Building Bazley's bound for ¹Σ⁺, ³Σ⁺ and ³Π in BHeH⁶⁺ (line with spacings R and 2R, R = 1 bohr)

Two electrons move in the continuum around fixed nuclei: He, H and B lie on a line in that order, with spacings R and 2R, where R = 1. In atomic units Ĥ = h₁ + h₂ + 1/r₁₂, with h = −∇²/2 − 2/r_He − 1/r_H − 5/r_B. Energies omit the nuclear repulsion, 2/1 + 5/2 + 10/3 ≈ 7.833. The point group is C∞v, of whose rotations about the z axis only multiples of 45° are used to sort the states. In each of the sectors ¹Σ⁺ (totally symmetric), ³Σ⁺ and ³Π (transforming like x), the levels are E₀ ≤ E₁ ≤ …, with each multiplet counted once. Which configurations carry the lower bound on E₀?

Bounds are rounded outwards (lower ones down, upper ones up). Gaps and percentages come from the printed numbers.

The states of h below −1.99 are counted by the eigenvalues above 1 of its Birman–Schwinger kernel. Expanding that in 1518 Sturmians, with a bound on the rest, shows that eigenvalue number 19 is at most 0.953, so there are only 18: 8×σ + 4×π + δ. Gaussian orbitals |i⟩ approximate those, and 7×σ + 3×π + δ more, marked °, allow for correlation. Bounds on their residuals prove h ≥ Σ eᵢ|i⟩⟨i| − 1.99(1 − P), where P projects on all 33. These are the main ones used below, with their radius about the centre of charge, their mean inverse distance from each kind of centre (which shows where they sit) and their e:

orbital | √⟨r²⟩ | ⟨1/r_He⟩ | ⟨1/r_H⟩ | ⟨1/r_B⟩ | e
1σ | 1.05 | 0.33 | 0.50 | 5.00 | −13.669
2σ | 1.53 | 1.28 | 1.26 | 0.61 | −5.013
3σ | 1.51 | 1.11 | 0.81 | 0.93 | −4.505
1π | 1.41 | 0.34 | 0.50 | 1.25 | −4.268
4σ | 1.9 | 0.28 | 0.39 | 1.28 | −4.063
5σ | 1.7 | 1.04 | 1.13 | 0.69 | −3.137
2π | 1.9 | 0.59 | 0.73 | 0.53 | −2.911
6σ | 2.3 | 0.44 | 0.54 | 0.53 | −2.515
3π | 2.7 | 0.29 | 0.36 | 0.58 | −2.225
4π | 2.4 | 0.57 | 0.53 | 0.50 | −2.183
8σ | 3.2 | 0.22 | 0.28 | 0.60 | −2.081
5π° | 2.2 | 0.30 | 0.41 | 0.95 | −1.151
10σ° | 1.6 | 1.26 | 1.91 | 0.72 | −1.129
11σ° | 2.1 | 0.49 | 0.65 | 1.17 | −0.902
12σ° | 2.1 | 0.46 | 0.66 | 1.16 | −0.589
7π° | 1.2 | 0.33 | 0.49 | 3.46 | 5.681
15σ° | 1.2 | 0.33 | 0.48 | 7.50 | 9.058

Without repulsion a configuration has its bare energy, the sum of its e. A state with an electron outside P is only known to lie above −13.669 − 1.99 = −15.659, a ceiling on every bound from these orbitals. Bazley's projection restores part of the repulsion: by Cauchy–Schwarz, 1/r₁₂ is at least the operator that is (Q r₁₂ Q)⁻¹ on a set Q of configurations and 0 elsewhere, so that replacement lowers every level. A bound is set either by an eigenvalue of the matrix inside Q or by something left outside. Q starts from the lowest configuration. Each later step adds the lowest one outside if that holds the bound down, and otherwise the one that gains most at that step. The first few give a certificate: with their bare energies D on a diagonal and a rounded matrix M ≥ Q r₁₂ Q, completing squares in D + M⁻¹ − x leaves as many negative ones as there are eigenvalues below x. That is done with the exact M⁻¹ and shown rounded, without terms under 0.0005, and rounding M and x can leave it a little below the table's row for the same configurations. The conclusions use each table's last row, and not these short certificates.

¹Σ⁺ has 15·16/2 (σ⊗σ) + 7·8/2 (π⊗π) + 2·3/2 (δ⊗δ) = 151 configurations. From above, 128 correlated Gaussians give −24.3666, which leaves 2.9714 to recover from bare (1σ)².

added to Q | its bare energy | bound set by | E₀ ≥ | recovered
(1σ)² | −13.669 − 13.669 = −27.338 | Q's matrix | −25.053 | 76.9%
1σ 15σ° | −13.669 + 9.058 = −4.611 | Q's matrix | −25.003 | 78.6%
1σ 4σ | −13.669 − 4.063 = −17.732 | Q's matrix | −24.949 | 80.4%
1σ 12σ° | −13.669 − 0.589 = −14.258 | Q's matrix | −24.929 | 81.1%
1σ 8σ | −13.669 − 2.081 = −15.750 | Q's matrix | −24.900 | 82.0%
1σ 11σ° | −13.669 − 0.902 = −14.571 | Q's matrix | −24.866 | 83.2%
(7π°)² | 5.681 + 5.681 = 11.362 | Q's matrix | −24.849 | 83.8%
all 151 |  | Q's matrix | −24.574 | 93.0%

For the first three, with x = −24.958:

rows of M | rows of M⁻¹, to four decimals | diagonal of D + M⁻¹ − x
0.439  −0.073  −0.098 | 2.3944  0.3794  0.2393 | 0.0144
−0.073  0.515  −0.086 | 0.3794  2.0271  0.1894 | 22.3741
−0.098  −0.086  1.117 | 0.2393  0.1894  0.9308 | 8.1568

The quadratic form is about 22.374(v₂ + 0.017v₁ + 0.008v₃)² + 8.155(v₃ + 0.029v₁)² + 0.0011v₁². Outside Q nothing is below 1σ 2σ at −18.682, so E₀ ≥ −24.958, against the table's −24.949.

³Σ⁺ has 15·14/2 (σ⊗σ) + 7·6/2 (π⊗π) + 2·1/2 (δ⊗δ) = 127 configurations. From above, 256 correlated Gaussians give −18.2071, which leaves 0.4749 to recover from bare 1σ 2σ.

added to Q | its bare energy | bound set by | E₀ ≥ | recovered
1σ 2σ | −13.669 − 5.013 = −18.682 | Q's matrix | −18.224 | 96.4%
1σ 3σ | −13.669 − 4.505 = −18.174 | Q's matrix | −18.219 | 97.5%
1σ 6σ | −13.669 − 2.515 = −16.184 | Q's matrix | −18.217 | 97.9%
1σ 5σ | −13.669 − 3.137 = −16.806 | Q's matrix | −18.216 | 98.1%
2σ 4σ | −5.013 − 4.063 = −9.076 | Q's matrix | −18.216 | 98.1%
1σ 10σ° | −13.669 − 1.129 = −14.798 | Q's matrix | −18.215 | 98.3%
2σ 3σ | −5.013 − 4.505 = −9.518 | Q's matrix | −18.215 | 98.3%
all 127 |  | Q's matrix | −18.210 | 99.4%

For the first three, with x = −18.218:

rows of M | rows of M⁻¹, to four decimals | diagonal of D + M⁻¹ − x
2.184  −0.754  −0.167 | 0.5396  0.2260  0.0481 | 0.0756
−0.754  1.828  −0.130 | 0.2260  0.6437  0.0488 | 0.6877
−0.167  −0.130  2.486 | 0.0481  0.0488  0.4080 | 2.4420

The quadratic form is about 2.442(v₃ + 0.020v₁ + 0.020v₂)² + 0.687(v₂ + 0.328v₁)² + 0.0009v₁². Outside Q nothing is below 1σ 4σ at −17.732, so E₀ ≥ −18.218, against the table's −18.217.

³Π has 15·7 (σ⊗π) + 7·2 (π⊗δ) = 119 configurations. From above, 256 correlated Gaussians give −16.8855, which leaves 1.0515 to recover from bare 1σ 1π.

added to Q | its bare energy | bound set by | E₀ ≥ | recovered
1σ 1π | −13.669 − 4.268 = −17.937 | Q's matrix | −17.008 | 88.3%
1σ 3π | −13.669 − 2.225 = −15.894 | Q's matrix | −16.993 | 89.8%
1σ 5π° | −13.669 − 1.151 = −14.820 | Q's matrix | −16.972 | 91.8%
1σ 4π | −13.669 − 2.183 = −15.852 | Q's matrix | −16.961 | 92.8%
1σ 2π | −13.669 − 2.911 = −16.580 | Q's matrix | −16.948 | 94.1%
1σ 7π° | −13.669 + 5.681 = −7.988 | Q's matrix | −16.940 | 94.8%
1π 4σ | −4.268 − 4.063 = −8.331 | Q's matrix | −16.936 | 95.2%
all 119 |  | Q's matrix | −16.896 | 99.0%

For the first three, with x = −16.974:

rows of M | rows of M⁻¹, to four decimals | diagonal of D + M⁻¹ − x
1.077  −0.229  −0.186 | 0.9820  0.1353  0.1433 | 0.0190
−0.229  2.214  −0.521 | 0.1353  0.5040  0.1628 | 1.5840
−0.186  −0.521  1.767 | 0.1433  0.1628  0.6290 | 2.7830

The quadratic form is about 2.783(v₃ + 0.051v₁ + 0.059v₂)² + 1.574(v₂ + 0.081v₁)² + 0.0014v₁². Outside Q nothing is below 1σ 2π at −16.580, so E₀ ≥ −16.974, against the table's −16.972.

Taking out of the full Q every configuration with an orbital of one symmetry lowers the bounds by:

orbitals | ¹Σ⁺ | ³Σ⁺ | ³Π
σ | 2.764 (to bare (1σ)²) | 0.472 (to bare 1σ 2σ) | 1.041 (to bare 1σ 1π)
π | 0.090 | 0.001 | 1.041 (to bare 1σ 1π)
δ | 0.001 | under 0.001 | 0.010

The full bounds took 23 s. In the vector that attains each (uncertified), the slack comes from the projected repulsion and from replacing h by e. Those two parts reach from the unrounded bound up to that vector's own true energy, and so need not add up to the gap to the Gaussians' upper bound. That gap is also given relative to the ionization energy (the ion's ground energy, from a separate trial function, less this level's upper bound: −13.667 + 24.366 = 10.699 for ¹Σ⁺, −13.667 + 18.207 = 4.540 for ³Σ⁺, −13.667 + 16.885 = 3.218 for ³Π).

sector | leading weights | true − projected repulsion | ⟨h₁ + h₂⟩ − bare | gap
¹Σ⁺ | (1σ)² 0.992, 1σ 4σ 0.0023, 1σ 3σ 0.0011 | 2.8812 − 2.6692 = 0.2120 | 0.0098 | 0.2074 (1.9%)
³Σ⁺ | 1σ 2σ 0.898, 1σ 3σ 0.101, 1σ 6σ 0.00024 | 0.4196 − 0.4191 = 0.0005 | 0.0024 | 0.0029 (0.064%)
³Π | 1σ 1π 0.955, 1σ 2π 0.025, 1σ 3π 0.0092 | 0.9662 − 0.9589 = 0.0073 | 0.0064 | 0.0105 (0.33%)